Frustrating spins 3/2 on a gyroelongated triangular pyramid

All 7 sites have spin s = 3/2. H = Σ J Sᵢ·Sⱼ over 15 bonds:
J = 1 on 1–4, 1–5, 1–7, 2–5, 2–6, 2–7, 3–4, 3–6, 3–7
J = x on 1–2, 1–3, 2–3, 4–5, 4–6, 5–6
As x rises from 0, bound the first point x* at which the ground state's total spin changes.

Bounds are rounded outwards (lower ones down, upper ones up), and the intercepts and slopes of the states' lines are rounded up. Percentages come from the printed bounds.

Write H = A + xB. For x ≤ 0, Lieb–Mattis applies to the sublattices {1,2,3} and {4,5,6,7}, of spins 3×3/2 = 9/2 and 4×3/2 = 6, so S = 3/2. Let E be the lowest energy with S = 3/2, and F that of the other 10 sectors. Certified diagonalization (0.1 s) gives, at x = 0:
S | multiplets | energy ≥ | slope ⟨B⟩ ≤
1/2 | 210 | −21.633 | 8.020
3/2 | 364 | −24.330 | 12.721
5/2 | 426 | −22.434 | 12.797
7/2 | 400 | −19.781 | 12.901
9/2 | 315 | −16.373 | 13.022
The 6 sectors left out have energy ≥ −12.210.

Split B into solvable pieces, with S(…) summing spins:
  0.5 S(1,2,3)² ≥ 0.5×(1/2)×(3/2) = 0.375
  0.5 S(4,5,6)² ≥ 0.5×(1/2)×(3/2) = 0.375
Subtract the squares' s(s+1) terms, 3×3.75 = 11.25. So B ≥ 0.375 + 0.375 − 11.25 = −10.5. By Weyl, F ≥ −22.434 − 10.5x while E's state at x = 0 gives E ≤ −24.329 + 12.721x, so x* ≥ 1.895/23.221 ≥ 0.0816.

E and F are concave, so they lie above their chords and below their states' lines ⟨A⟩ + x⟨B⟩. The spin holds while one of E's lines is under F's chords, and has changed once one of F's lines is under E's chords. A coarse scan first finds the spin changed at x = 1, so start there.
x = 1: E ≥ −18.834 with line −11.056 − 7.777x, and F ≥ −19.367 (S = 1/2) with line −12.363 − 7.003x.
  −24.329 + 12.721x minus F's chord is −1.895 at 0 and 7.759 at 1, so x* ≥ 1×1.895/9.654 ≥ 0.19.
  −12.363 − 7.003x minus E's chord is 11.967 at 0 and −0.532 at 1, so x* ≤ 1×11.967/12.499 ≤ 0.96.
x = 0.5: E ≥ −18.491 with line −23.162 + 9.344x, and F ≥ −18.163 (S = 1/2) with line −20.503 + 4.683x.
  [0, 0.5] is safe: at worst, at 0.5, −18.490 < −18.163.
  −23.162 + 9.344x minus F's chord is −0.327 at 0.5 and 5.549 at 1, so x* ≥ 0.5 + 0.5×0.327/5.876 ≥ 0.52.
  −12.363 − 7.003x minus E's chord is 2.6265 at 0.5 and −0.532 at 1, so x* ≤ 0.5 + 0.5×2.6265/3.1585 ≤ 0.92.
x = 0.7: E ≥ −17.298 with line −17.934 + 0.911x, and F ≥ −17.806 (S = 1/2) with line −16.481 − 1.891x.
  −23.162 + 9.344x minus F's chord is −0.327 at 0.5 and 1.1848 at 0.7, so x* ≥ 0.5 + 0.2×0.327/1.5118 ≥ 0.543.
  −16.481 − 1.891x minus E's chord is 1.0645 at 0.5 and −0.5067 at 0.7, so x* ≤ 0.5 + 0.2×1.0645/1.5712 ≤ 0.636.
x = 0.6: E ≥ −17.686 with line −21.535 + 6.417x, and F ≥ −17.814 (S = 1/2) with line −19.023 + 2.017x.
  −23.162 + 9.344x minus F's chord is −0.327 at 0.5 and 0.2584 at 0.6, so x* ≥ 0.5 + 0.1×0.327/0.5854 ≥ 0.555.
  −19.023 + 2.017x minus E's chord is 0.4765 at 0.5 and −0.1268 at 0.6, so x* ≤ 0.5 + 0.1×0.4765/0.6033 ≤ 0.579.
x = 0.57: E ≥ −17.8952 with line −22.1808 + 7.5188x, and F ≥ −17.8892 (S = 1/2) with line −19.5968 + 2.9961x.
  [0.5, 0.57] is safe: at worst, at 0.57, −17.895 < −17.890.
  −22.1808 + 7.5188x minus F's chord is −0.005884 at 0.57 and 0.14448 at 0.6, so x* ≥ 0.57 + 0.03×0.005884/0.150364 ≥ 0.5711.
  −19.5968 + 2.9961x minus E's chord is 0.006177 at 0.57 and −0.11314 at 0.6, so x* ≤ 0.57 + 0.03×0.006177/0.119317 ≤ 0.5716.

So 0.5711 ≤ x* ≤ 0.5716. The width is 0.088% of the lower end, and Weyl's bound reached 14% of that end. To first order in x, S = 1/2 would cross at (−21.633 + 24.33)/(12.721 − 8.02) ≈ 0.574. Classical spins start to cant near 0.461. Further diagonalization finds a ground state with S = 1/2 at x = 0.573, 1 and 1.5; S = 3/2 at x = 2, 3, 5 and 10.